A ground-state bootstrap for the cluster chain in a symmetry-breaking field

Each site n ∈ ℤ has a spin ½, with Pauli matrices Xₙ, Yₙ, Zₙ, and

H = Σₙ [−XₙZₙ₊₁Xₙ₊₂ − 1.5 (Xₙ + Zₙ)].

Without a trial state, bound ⟨Zₙ⟩ and the energy per site, e, in every translation-invariant ground state.

Bounds are rounded outwards (lower ones down, upper ones up). Widths and percentages come from the printed bounds.

A ground state is stationary and no local operator A can lower its energy, so ⟨[H, A]⟩ = 0 and ⟨A†[H, A]⟩ ≥ 0. Here

[H, Xₙ] = 2i(−1.5Yₙ − Xₙ₋₁YₙXₙ₊₁),
[H, Yₙ] = 2i(1.5Xₙ − 1.5Zₙ − Xₙ₋₂Zₙ₋₁Zₙ + Xₙ₋₁XₙXₙ₊₁ − ZₙZₙ₊₁Xₙ₊₂),
[H, Zₙ] = 2i(1.5Yₙ + Xₙ₋₂Zₙ₋₁Yₙ + YₙZₙ₊₁Xₙ₊₂).

A semidefinite program over locally translation-invariant density matrices on four spins gives only ⟨Zₙ⟩ ≥ −1. Each line adds one equation, or the real part of one inequality, rescaled and with its strings translated to the origin. It was picked for its gain and brevity, from up to 12 violated ones tried at that step. Its value at the previous optimum and the program's new bound follow.
- A = X₁X₂ + iX₁Y₂ + iY₁X₂: ⟨3X₁ + 15Z₁ − 6Z₁Z₂ − 4X₁X₃ + 6X₁Z₂X₃⟩ ≥ 6 (was −21.00), and now ⟨Zₙ⟩ ≥ −0.226.
- A = X₂ − 2iY₁X₂ + 2Z₁X₂: ⟨30X₁ + 33Z₁ − 40X₁Z₂ + 12Z₁Z₂ + 4X₁X₂X₃ + 26X₁Z₂X₃ − 4X₁Z₂Z₃ + 4Z₁Z₂X₃⟩ ≥ 24 (was 3.63), and now ⟨Zₙ⟩ ≥ −0.046.
- A = X₁Y₂ + 2iX₁Z₂ − Y₁Z₂: ⟨27X₁ + 27Z₁ − 32Z₁X₂ + 18X₁Z₂X₃ + 4Y₁Y₂X₃ + 4Z₁Z₃X₄ − 8Z₁X₂Z₃X₄⟩ ≥ 24 (was 12.90), and now ⟨Zₙ⟩ ≥ 0.047.
- A = Y₁: ⟨3X₁ − 3Z₁ + 2X₁X₂X₃ − 2X₁Z₂Z₃ − 2Z₁Z₂X₃⟩ = 0 (was 4.38), and now ⟨Zₙ⟩ ≥ 0.175.

Starting afresh from ⟨Zₙ⟩ ≤ 1:
- A = Y₁: ⟨3X₁ − 3Z₁ + 2X₁X₂X₃ − 2X₁Z₂Z₃ − 2Z₁Z₂X₃⟩ = 0 (was −3.00), and now ⟨Zₙ⟩ ≤ 0.718.
- A = 2Y₂ + 2iZ₂ + iZ₁Z₂: ⟨11X₁ − 8X₁Z₂ − 2Z₁X₂ + 4X₁X₃ + 24X₁Z₂X₃ − 4Y₁Y₂X₃ − 4Z₁Z₃X₄ + 4Z₁X₂Z₃X₄⟩ ≥ 12 (was 0.90), and now ⟨Zₙ⟩ ≤ 0.696.
- A = X₁Y₂X₃: ⟨2X₁ + 3X₁X₂X₃ − 3X₁Y₂Y₃ − 3X₁Z₂X₃ − 3Y₁Y₂X₃⟩ = 0 (was 1.21), and now ⟨Zₙ⟩ ≤ 0.683.
- A = 2X₁ + 2iY₁ − Z₁: ⟨21X₁ + 30Z₁ − 8X₁Z₂ − 8Z₁X₂ − 16X₁X₃ + 4X₁X₂X₃ + 36X₁Z₂X₃ + 4X₁Z₂Z₃ + 4Z₁Z₂X₃⟩ ≥ 36 (was 29.47), and now ⟨Zₙ⟩ ≤ 0.662.

Starting afresh from e ≤ 2.574:
- A = X₁Y₂ + 2iY₁Y₂ − Y₁Z₂: ⟨39X₁ + 39Z₁ − 12X₁X₂ − 32Z₁X₂ − 12Z₁Z₂ + 26X₁Z₂X₃ + 4Y₁Y₂X₃ + 4Z₁Z₃X₄ − 8X₁Z₂X₃X₄ − 8Z₁X₂Z₃X₄⟩ ≥ 24 (was −102.38), and now e ≤ 0.255.
- A = X₁ − 2Z₁X₂ − iZ₁Y₂: ⟨9X₁ + 9Z₁ + 5X₁X₂ − 6X₁Z₂ + 3Y₁Y₂ + 3Z₁X₂ − 2X₁X₂Z₃ + 8X₁Z₂X₃ − 4X₁Z₂X₃Z₄ + 2X₁Z₂Z₃X₄⟩ ≥ 6 (was −9.85), and now e ≤ −0.239.
- A = X₁ + 2X₂ + 2iY₂: ⟨12X₁ + 27Z₁ − 10X₁X₂ + 6X₁Z₂ − 6Y₁Y₂ − 16X₁X₃ + 34X₁Z₂X₃ + 4X₁Z₂Z₃X₄⟩ ≥ 24 (was −12.50), and now e ≤ −0.425.

The state may be averaged over complex conjugation and over the Pauli strings that commute with H, which settles many equations. With the remaining ones that fit the window (for single strings A within it), and the inequalities of all A on k adjacent spins, the bounds are as follows. Where a smaller program happened to certify slightly more, the tables keep its bound. Widths are those of e, relative to the estimate |e| ≈ 2.56563 from the trial state below.

spins | k | equations | ⟨Zₙ⟩ | e | width / |e| | time
3 | 1 | 2 | 0.184 to 0.669 | −2.588 to −1.139 | 56% | 0.05 s
4 | 2 | 8 | 0.584 to 0.642 | −2.574 to −2.418 | 6.1% | 0.09 s
5 | 3 | 36 | 0.6198 to 0.62253 | −2.566185 to −2.5638 | 0.093% | 1 s
6 | 3 | 152 | 0.6213 to 0.6225 | −2.566185 to −2.5651 | 0.042% | 38 s

A matrix-product state of bond dimension 16 has ⟨Zₙ⟩ = 0.6217 and proves e ≤ −2.56563. On five spins:

conditions | ⟨Zₙ⟩
equations only | −0.643 to 0.643
equations, k = 1 | 0.514 to 0.627
equations, k = 2 | 0.598 to 0.623
equations, k = 3 | 0.6198 to 0.62253
e ≤ −2.56563 only | 0.609 to 0.636
equations, k = 3, e ≤ −2.56563 | 0.62160 to 0.62253

The interval from commutators, of width 0.00273, is 9.9 times narrower than the one from the trial energy, of width 0.027. On five spins positivity alone gives e ≥ −2.566263, and commutators raise that to −2.566185, closing about 12% of its gap to −2.56563. Without a trial state, the best bounds are 0.6213 ≤ ⟨Zₙ⟩ ≤ 0.6225 and −2.566185 ≤ e ≤ −2.5651. They come from the first table's row for six spins. The programs' certificates are not printed.